Weighted cluster bounds for the t–J model on a chain with triangles and four sites per cell at n = 3/8

Spin-½ electrons move on an infinite one-dimensional lattice with sites A, B, C and D in each cell, and the operators c are projected so that no site is doubly occupied. Each cell's bonds, with the far end's cell offset in brackets, are of four types:
  α: A–C, A–C(1)
  β: B–C
  γ: B–D
  δ: C–C(1)
Coordination numbers are 2 for A and B, 5 for C, and 1 for D.

  H = Σ_bonds [−t T_ij + J(S_i·S_j − (1/4) n_i n_j)],

with T_ij = Σ_σ (c†_iσ c_jσ + h.c.), n_i = n_i↑ + n_i↓ and S_i the spin at i. Here t = −1 and J = 1.5. There are n = 3/8 electrons per site, or 3/2 per cell, and e is the ground-state energy per site. How well do clusters of 2 to 10 sites bound e from below?

Bounds are rounded outwards (lower ones down, upper ones up), and levels are rounded down unless marked “about”. Unless stated otherwise, gaps and percentages come from the printed numbers.

Single bonds. Sharing each site's terms equally among its bonds writes H − μ Σ n_i, with μ = −1.5, as a sum of two-site operators h.
  α, 2 per cell (1 = A, 2 = C): h = T_12 + 1.5 S_1·S_2 − 0.375 n_1 n_2 + 0.75 n_1 + 0.3 n_2. With N = 0 to 2 electrons the lowest levels are 0, −0.5 and −0.45.
  β, 1 per cell (1 = B, 2 = C): the same h as α.
  γ, 1 per cell (1 = B, 2 = D): h = T_12 + 1.5 S_1·S_2 − 0.375 n_1 n_2 + 0.75 n_1 + 1.5 n_2. The levels are 0, 1.125 − 0.125√73 ≥ 0.0569 and 0.75.
  δ, 1 per cell (1 = C, 2 = C): h = T_12 + 1.5 S_1·S_2 − 0.375 n_1 n_2 + 0.3(n_1 + n_2). The levels are 0, −0.7 and −0.9.
A cell has ⟨Σ n_i⟩ = 1.5, so e ≥ [2 × (−0.5) − 0.5 + 0 − 0.9 − 1.5 × 1.5]/4 = −1.1625.

Upper bounds come from trial states. Uncorrelated sites, filled at random, have energy −135/2048. A Fermi sea with one fixed spin direction on each site in a doubled cell (a net spin of 0.06 per site, densities that differ by up to 0.38 on equivalent sites) gives e ≤ −0.5872. Matrix-product states of bond dimension 16, 40 and 100 give e ≤ −0.7250, −0.7259 and −0.7260. A gap is the distance from a lower bound to −0.7260, relative to the energy −135/2048 + 0.7260 ≈ 0.6601 gained over the uncorrelated sites.

Anderson's clusters. Averaging a ground state over the lattice's symmetries keeps its energy and gives equivalent terms equal means. So if a cluster operator h has the same total coefficient, for each type of term, as one cell of H − μ Σ n_i, then 4e − 1.5μ = ⟨h⟩, which is at least the lowest level λ of h over all sectors of particle number and Sᶻ. Each bound has its own best μ, and a cluster's means refer to a mixture of the lowest states of h with the right density. Several clusters (I, II, …) may share h, and then their λ add. In equal sharing, each of them counts once for every symmetric copy that it has per cell. The table gives the lower bound on e when each total is shared equally, and when the shares are optimized. Sites are named by position, so B1 is site B of cell 1.
row | sites | shape | bonds | largest sector | equal weights | optimized | gap | seconds
(a) | A0 C0 C1; B0 C0 D0 | triangle; path | 2α 1δ; 1β 1γ | 6 | −0.9442 | −0.9003 | 26% | 0.1
(b) | A0 B0 C0 C1; A0 B0 C0 D0 | triangle, one dangling site; path | 2α 1β 1δ; 1α 1β 1γ | 12 | −0.9341 | −0.8483 | 19% | 0.2
(c) | A0 B0 C0 D0; B0 C0 D0 C1 | path; path | 1α 1β 1γ; 1β 1γ 1δ | 12 | −1.0647 | −1.0549 | 50% | 0.2
(d) | A0 B0 C0 D0 C1 | triangle, two dangling sites | 2α 1β 1γ 1δ | 30 | −0.8365 | −0.8244 | 15% | 0.1
(e) | A0 B0 C0 D0 B1 C1 | triangle, three dangling sites | 2α 2β 1γ 1δ | 90 | −0.8375 | −0.8103 | 13% | 0.1
(f) | A0 C0 A1 B1 C1 D1 | triangle, three dangling sites | 3α 1β 1γ 1δ | 90 | −0.8316 | −0.8050 | 12% | 0.2
(g) | A0 C0 A1 B1 C1 D1 C2 | two triangles, two dangling sites | 4α 1β 1γ 2δ | 210 | −0.7891 | −0.7593 | 5.0% | 0.3
(h) | A0 B0 C0 A1 B1 C1 D1 C2 | two triangles, three dangling sites | 4α 2β 1γ 2δ | 560 | −0.7973 | −0.7524 | 4.0% | 0.9
(i) | A0 C0 A1 B1 C1 D1 A2 C2 C3 | three triangles, two dangling sites | 6α 1β 1γ 3δ | 1680 | −0.8020 | −0.7551 | 4.4% | 4
(j) | A0 C0 A1 B1 C1 D1 A2 B2 C2 C3 | three triangles, three dangling sites | 6α 2β 1γ 3δ | 4200 | −0.8116 | −0.7452 | 2.9% | 26
With equal weights (c), (e), (h), (i) and (j) each lose to some smaller cluster. Optimized, (g) with 7 sites beats every equal-weight row.

Number the sites as listed, from 1. Row (a) has bonds α 12 13, δ 23 in I and β 12, γ 13 in II. Its optimized weights, at μ = −1.66, round to
  h on I = 2(T_12 + T_13)/2 + T_23 + 3(S_1·S_2 + S_1·S_3)/2 + 1.5 S_2·S_3 − 0.75(n_1 n_2 + n_1 n_3)/2 − 0.375 n_2 n_3 + 1.66 n_1 + 2.34(n_2 + n_3)/2.
  h on II = T_12 + T_13 + 1.5 S_1·S_2 + 1.5 S_1·S_3 − 0.375 n_1 n_2 − 0.375 n_1 n_3 + 1.66 n_1 − 0.68 n_2 + 1.66 n_3.
With 0, 1, 2, … electrons the lowest levels are about 0.000, 0.17, −0.013, 1.75 on I; 0.00, −1.098, −1.097, 0.39 on II. The proved minima give e ≥ [−0.0135 − 1.0976 − 1.66 × 1.5]/4 ≥ −0.9003.

Row (e) has bonds α 13 16, β 23 56, γ 24, δ 36. Its optimized weights, at μ = −1.22, round to
  h = 1.09 T_13 + 0.91 T_16 + 0.64 T_23 + 0.36 T_56 + T_24 + T_36 + 1.56 S_1·S_3 + 1.44 S_1·S_6 + 1.04 S_2·S_3 + 0.46 S_5·S_6 + 1.5 S_2·S_4 + 1.5 S_3·S_6 − 0.37 n_1 n_3 − 0.38 n_1 n_6 − 0.12 n_2 n_3 − 0.255 n_5 n_6 − 0.375 n_2 n_4 − 0.375 n_3 n_6 + 1.22 n_1 + 0.92 n_2 + 0.3 n_5 + 0.44 n_3 + 0.78 n_6 + 1.22 n_4.
The levels are about 0.00, −0.76, −1.412, −1.410, −1.408, −0.70, 0.27. The proved minimum gives e ≥ [−1.4120 − 1.22 × 1.5]/4 = −0.8105. A separate certificate, not shown, has less rounded coefficients, and its own minimum over all particle numbers gives −0.8103.

Row (f) has bonds α 12 15 35, β 45, γ 46, δ 25. Its optimized weights, at μ = −1.13, round to
  h = 0.76 T_12 + 1.01 T_15 + 0.23 T_35 + T_45 + T_46 + T_25 + 1.18 S_1·S_2 + 1.45 S_1·S_5 + 0.37 S_3·S_5 + 1.5 S_4·S_5 + 1.5 S_4·S_6 + 1.5 S_2·S_5 − 0.57 n_1 n_2 − 0.59 n_1 n_5 + 0.41 n_3 n_5 − 0.375 n_4 n_5 − 0.375 n_4 n_6 − 0.375 n_2 n_5 + 1.41 n_1 − 0.28 n_3 + 1.13 n_4 + 0.69 n_2 + 0.44 n_5 + 1.13 n_6.
The levels are about 0.00, −0.99, −1.526, −1.524, −1.45, −0.96, 0.06. The proved minimum gives e ≥ [−1.5256 − 1.13 × 1.5]/4 ≥ −0.8052. A separate certificate with less rounded coefficients gives −0.8050.

Row (g) has bonds α 12 15 35 37, β 45, γ 46, δ 25 57. In its certificate, at μ = −1.23, h is the sum over rows of the coefficient times the average of the operators.
operators | equal share | mean at equal shares (uncertified) | optimized coefficient, rounded
T_ij on α bonds, total 2:
  T_12, T_37 | 1/2 | −0.90 | 0.78
  T_15, T_35 | 1/2 | −0.15 | 1.22
S_i·S_j on α bonds, total 3:
  S_1·S_2, S_3·S_7 | 1/2 | 0.01 | 1.48
  S_1·S_5, S_3·S_5 | 1/2 | −0.11 | 1.52
n_i n_j on α bonds, total −0.75:
  n_1 n_2, n_3 n_7 | 1/2 | 0.04 | −0.52
  n_1 n_5, n_3 n_5 | 1/2 | 0.28 | −0.23
n_i on C, total 1.23:
  n_2, n_7 | 2/3 | 0.65 | 0.72
  n_5 | 1/3 | 0.79 | 0.51
The terms that leave no choice add T_45 + T_46 + (T_25 + T_57)/2 + 1.5 S_4·S_5 − 0.375 n_4 n_5 + 1.5 S_4·S_6 − 0.375 n_4 n_6 + 1.5(S_2·S_5 + S_5·S_7)/2 − 0.375(n_2 n_5 + n_5 n_7)/2 + 1.23(n_1 + n_3)/2 + 1.23 n_4 + 1.23 n_6.
The levels are about 0.00, −0.84, −1.176, −1.192, −1.192, −1.07, −0.75, 0.43. The proved minimum gives e ≥ [−1.1923 − 1.23 × 1.5]/4 ≥ −0.7594. A separate certificate with less rounded coefficients gives −0.7593. Equal weights let ⟨T_15⟩ exceed ⟨T_12⟩ by 0.75, and the optimum brings both to about −0.39.

Reweighting (g) gains 0.0298, or 47% of its gap at equal weights. By the unrounded bounds of separate runs, reweighting only T_ij gives 89% of that gain, only n_i n_j gives 86%, only S_i·S_j gives 43% and only n_i gives 17%. Reweighting all but T_ij gives 89%, all but n_i n_j gives over 99%, all but S_i·S_j gives over 99% and all but n_i gives 98%.

The gap 0.0333 of (g) splits among the terms of H by the difference of their uncertified means:
term | coefficient per site | mean in the bound | in the best trial state | part of the gap
T_ij on α bonds | 0.5 | −0.3902 | −0.4464 | −0.0281
T_ij on β bonds | 0.25 | −0.5150 | −0.5018 | 0.0033
T_ij on γ bonds | 0.25 | −0.4840 | −0.4450 | 0.0098
T_ij on δ bonds | 0.25 | −0.2772 | −0.1298 | 0.0369
S_i·S_j on α bonds | 0.75 | −0.0229 | −0.0374 | −0.0109
n_i n_j on α bonds | −0.1875 | 0.1027 | 0.1327 | −0.0056
S_i·S_j on β bonds | 0.375 | −0.1841 | −0.1496 | 0.0129
n_i n_j on β bonds | −3/32 | 0.2597 | 0.2235 | 0.0034
S_i·S_j on γ bonds | 0.375 | −0.0135 | −0.0117 | 0.0007
n_i n_j on γ bonds | −3/32 | 0.0189 | 0.0166 | 0.0002
S_i·S_j on δ bonds | 0.375 | −0.1751 | −0.1421 | 0.0124
n_i n_j on δ bonds | −3/32 | 0.4572 | 0.4744 | −0.0016
These approximate parts add up to 0.0334.

Result: −0.7452 ≤ e ≤ −0.7260, a gap of 2.9%. The lower bound comes from row (j), by a separate certificate that is not shown. The best mean-field energy found, −0.5872, is too high by 0.1388 to 0.1580.